How low can the lattice energy of rigid-ion YMoN₃ be, over all crystal structures?

Ions are modelled as classical hard spheres with central point charges: Y³⁺ of radius 0.9 Å, Mo⁶⁺ of radius 0.45 Å and N³⁻ of radius 1.45 Å. Two ions that don't overlap have the energy Z_i Z_j/r, with r in Å, so the unit is e²/(4πε₀ Å), about 14.4 eV. The radii only define a model, which needn't reproduce a real compound. Bound E₀, the infimum of the Ewald energy per formula unit over all periodic arrangements with the composition YMoN₃, at any density and with any cell.

Bounds are rounded outwards (lower ones down, upper ones up), and the separate crystals' energies up. Gaps come from the printed bounds, as does the final percentage saved, which is rounded up.

Onsager spreads each charge over its ion's surface. By Newton's theorem no pair energy changes, and the total with the self-energies Z²/(2R) is a nonnegative field energy. So E₀ ≥ −(9/0.9 + 36/0.45 + 27/1.45)/2 ≈ −(10 + 80 + 18.6207)/2 ≥ −54.4. Shells of like sign may overlap, since that only lowers their repulsion. So the cations' shells can grow by δ if the anions' shrink by δ. The best δ solves 9/(0.9 + δ)² + 36/(0.45 + δ)² = 27/(1.45 − δ)², and δ = 0.6 gives E₀ ≥ −(9/1.5 + 36/1.05 + 27/0.85)/2 ≈ −(6 + 34.2857 + 31.7647)/2 ≥ −36.03.

The contact distances are Y–Y 1.8, Y–Mo 1.35, Y–N 2.35, Mo–Mo 0.9, Mo–N 1.9, N–N 2.9, and the radius ratios are 0.62 and 0.31. Each structure type (or its antitype) below has its free parameters tuned within a range and is shrunk until ions touch. Only the nearest shells are listed.
type | N around Y | N around Mo | touching, to 0.5% | volume (Å³) | E, at most
tilted perovskite (c/a = 2.54) | 3 at 2.36, 6 at 2.90 | 6 at 2.05, 6 at 4.17 | Y–N, N–N | 64.2 | −27.57
ilmenite (c/a = 3.19) | 6 at 2.35–2.38, 3 at 3.65 | 3 at 1.90, 3 at 2.33 | Y–N, Mo–N, N–N | 66.4 | −27.38
cubic perovskite | 12 at 2.90, 24 at 5.02 | 6 at 2.05, 24 at 4.59 | N–N | 69.0 | −27.16
BaNiO₃ (c/a = 0.8) | 12 at 2.96–2.98, 15 at 5.11–5.12 | 6 at 2.05, 6 at 3.93 | N–N | 73.1 | −25.19
The first is R-3c (hexagonal axes) with a = 5.594 and c/a = 2.541, Y at (0, 0, 1/4), Mo at (0, 0, 0), N at (0.421, 0, 1/4). Separate crystals, YN (rock salt type, −6.69) + MoN₂ (ideal cristobalite type, −21.09), give −27.78, which is lower.
The tilted perovskite type lies 8.46 above the better smearing bound. No shells overlap in it, so all of that is field energy.

More generally, replace each pair energy by a smooth h_ij(r) that is no larger beyond contact. If the matrix of Fourier transforms ĥ_ij(k) is positive semidefinite, the sum of h over all pairs and self-pairs is a sum of squares over k, so E₀ ≥ −[h_YY(0) + h_MoMo(0) + 3h_NN(0)]/2. A semidefinite program takes h_ij as a Gaussian-smoothed pair energy plus a polynomial in r² times a Gaussian, and interval arithmetic verifies it. Its dual is the relaxed optimum, a set of neighbour shells (uncertified, and counted only above 0.02 neighbours) that no crystal need have. Gaps are relative to the best lattice energy found.
method | N touching Y | N touching Mo | h_YY(0), h_MoMo(0), h_NN(0) | lower bound | gap | seconds (per Gaussian width)
ionic radii | – | – | 10.000, 80.000, 6.207 | −54.4 | 96% | –
shifted radii | – | – | 6.000, 34.286, 10.588 | −36.03 | 30% | –
degree 3 | 3.52 | 7.61 | 4.7752, 24.8252, 10.7400 | −30.92 | 11% | 1.5
degree 7 | 3.13 | 6.84 | 4.736, 24.832, 10.166 | −30.04 | 8.1% | 1.9
degree 15 | 3.14 | 6.74 | 4.731, 24.828, 10.124 | −29.97 | 7.9% | 5.2
degree 23 | 3.14 | 6.74 | 4.731, 24.829, 10.122 | −29.97 | 7.9% | 6.8
So −29.97 ≤ E₀ ≤ −27.78.

nearest shells | relaxed optimum | tilted perovskite type
Y around Y | 8.6 at 4.15, 5.69 at 6.40 | 6 at 4.01, 6 at 5.59
Mo around Y | 1.68 at 3.71, 3.94 at 5.92 | 6 at 3.44, 2 at 3.55
N around Y | 3.14 at 2.35, 7.06 at 4.16 | 3 at 2.36, 6 at 2.90
Mo around Mo | 10.4 at 3.28, 3.05 at 3.98 | 6 at 4.01, 6 at 5.59
N around Mo | 6.74 at 1.90, 21.3 at 3.70 | 6 at 2.05, 6 at 4.17
N around N | 12.6 at 2.90, 10.8 at 4.39 | 8 at 2.90, 2 at 3.45
Without the hard cores between like charges, the bound falls to −32.21, and the optimum has N–N pairs at 2.26.

So forming YMoN₃ from the separate crystals above can save at most 7.9% of their lattice energy.